Ising network of six spins with a mode that stretches three bonds

With Pauli matrices X, Y, Z, and no cut-off on the quanta, whose energy is the unit,
H = h + a†a + gV(a + a†), g = 0.3,
h = X₁ + X₂ + X₃ + X₄ + X₅ + X₆ + 0.25(Z₁Z₂ + Z₁Z₅ + Z₂Z₃ + Z₂Z₆ + Z₃Z₄ + Z₄Z₅ + Z₄Z₆),
V = Z₁Z₅ + Z₂Z₆ + Z₃Z₄.
Enclose the lowest energy E.

Bounds are rounded outwards (lower ones down, upper ones up). Gaps come from the printed numbers.

h has the lowest level −6.1109. With |A|² = A†A, dropping |a + gV|² leaves h − 0.09V² ≥ −6.406, where
V² = 3 + 2(Z₁Z₂Z₅Z₆ + Z₁Z₃Z₄Z₅ + Z₂Z₃Z₄Z₆).
The bound ignores the commutators
C = [h, V] = −2i(Y₁Z₅ + Z₁Y₅ + Y₂Z₆ + Z₂Y₆ + Y₃Z₄ + Z₃Y₄),
D = [V, C] = −4(X₁ + X₂ + X₃ + X₄ + X₅ + X₆),
C†C = 24 + 8(X₁X₅ + X₂X₆ + X₃X₄) + 8(Y₁Y₂Z₅Z₆ + Y₁Z₂Z₅Y₆ + Z₁Y₂Y₅Z₆ + Z₁Z₂Y₅Y₆ + Y₁Y₃Z₄Z₅ + Y₁Z₃Y₄Z₅ + Z₁Y₃Z₄Y₅ + Z₁Z₃Y₄Y₅ + Y₂Y₃Z₄Z₆ + Y₂Z₃Y₄Z₆ + Z₂Y₃Z₄Y₆ + Z₂Z₃Y₄Y₆).

Eigenstates have ⟨[H, Va]⟩ = ⟨(C − V)a − gV²⟩ = 0. Adding cg times this and its adjoint turns the square into |a + g(1 − c)V − gcC|², and leaves h − g²[(1 + c²)V² − c(1 − c)D + c²C†C]. Its lowest level, a lower bound on E for any c, is at least −6.317 at c = 0.05, −6.259 at 0.1, −6.233 at 0.15, −6.241 at 0.2 and −6.283 at 0.25 (near the best of eleven values tried, 30 ms in all). For c = 0.15 the operator is
h − 0.092025V² + 0.011475D − 0.002025C†C = −0.324675 + 0.9541(X₁ + X₂ + X₃ + X₄ + X₅ + X₆) + 0.25(Z₁Z₂ + Z₁Z₅ + Z₂Z₃ + Z₂Z₆ + Z₃Z₄ + Z₄Z₅ + Z₄Z₆) − 0.0162(X₁X₅ + X₂X₆ + X₃X₄) − 0.0162(Y₁Y₂Z₅Z₆ + Y₁Z₂Z₅Y₆ + Z₁Y₂Y₅Z₆ + Z₁Z₂Y₅Y₆ + Y₁Y₃Z₄Z₅ + Y₁Z₃Y₄Z₅ + Z₁Y₃Z₄Y₅ + Z₁Z₃Y₄Y₅ + Y₂Y₃Z₄Z₆ + Y₂Z₃Y₄Z₆ + Z₂Y₃Z₄Y₆ + Z₂Z₃Y₄Y₆) − 0.18405(Z₁Z₂Z₅Z₆ + Z₁Z₃Z₄Z₅ + Z₂Z₃Z₄Z₆).

The adiabatic bound works with the coordinate q = (a + a†)/2 instead. The zero-point energy of an oscillator of frequency κ gives a†a ≥ (1 − κ²)q² − (1 − κ)/2, and what is left can be minimized at each q. The lowest level of h + 0.6qV is concave in q, so it lies above its chords, and its slope is at most 1.8 in size. At q = −1.2, −1, …, 1.2 it is at least −6.232, −6.157, −6.104, −6.072, −6.063, −6.076, −6.111, −6.168, −6.247, −6.346, −6.464, −6.6, −6.754. With κ = 0.65 the worst piece is −6.089 − 0.395q + 0.5775q² − 0.175, at q ≈ 0.342, so E ≥ −6.332. A finer and wider grid gives −6.313 at κ = 0.75, and a coherent state at q = 0.15 gives E ≤ −6.129.

Ritz gives −6.1784 with 1 quantum, −6.18563 with 2 and −6.1864894 with 4. From below, E ≥ x if every 64×64 pivot Fₙ = h + n − x − (n + 1)g²VFₙ₊₁⁻¹V is positive, where a completed square shows Fₙ ≥ n/2 for large n. With that and Ritz at 16 quanta, E is in [−6.1864951, −6.1864950] (0.1 s). Relative to the shift from h's level (≈ 0.0756) the gaps are 290% (square), 62% (commutator) and 167% (adiabatic).

uncertified means | h | V² | D | C†C
lowest level at c = 0 | −6.10 | 3.44 | 23.39 | 43.04
at c = 0.15 | −6.10 | 3.38 | 23.36 | 44.22
Ritz state, with ⟨a†a⟩ ≈ 0.040 | −6.06 | 3.30 | 23.18 | 47.08

As g varies, with the lower bounds on the left:
g | square | commutator (c) | adiabatic (κ) | E | coherent state
0.075 | −6.129 | −6.118 (0.15) | −6.145 (0.96) | [−6.116, −6.115] | −6.111
0.15 | −6.182 | −6.140 (0.15) | −6.189 (0.9) | [−6.129, −6.128] | −6.114
0.225 | −6.274 | −6.177 (0.15) | −6.244 (0.82) | [−6.152, −6.151] | −6.119
0.3 | −6.406 | −6.233 (0.15) | −6.313 (0.75) | [−6.187, −6.186] | −6.129
0.45 | −6.820 | −6.423 (0.15) | −6.522 (0.45) | [−6.317, −6.316] | −6.185
0.6 | −7.495 | −6.829 (0.15) | −6.994 (0.15) | [−6.677, −6.676] | −6.534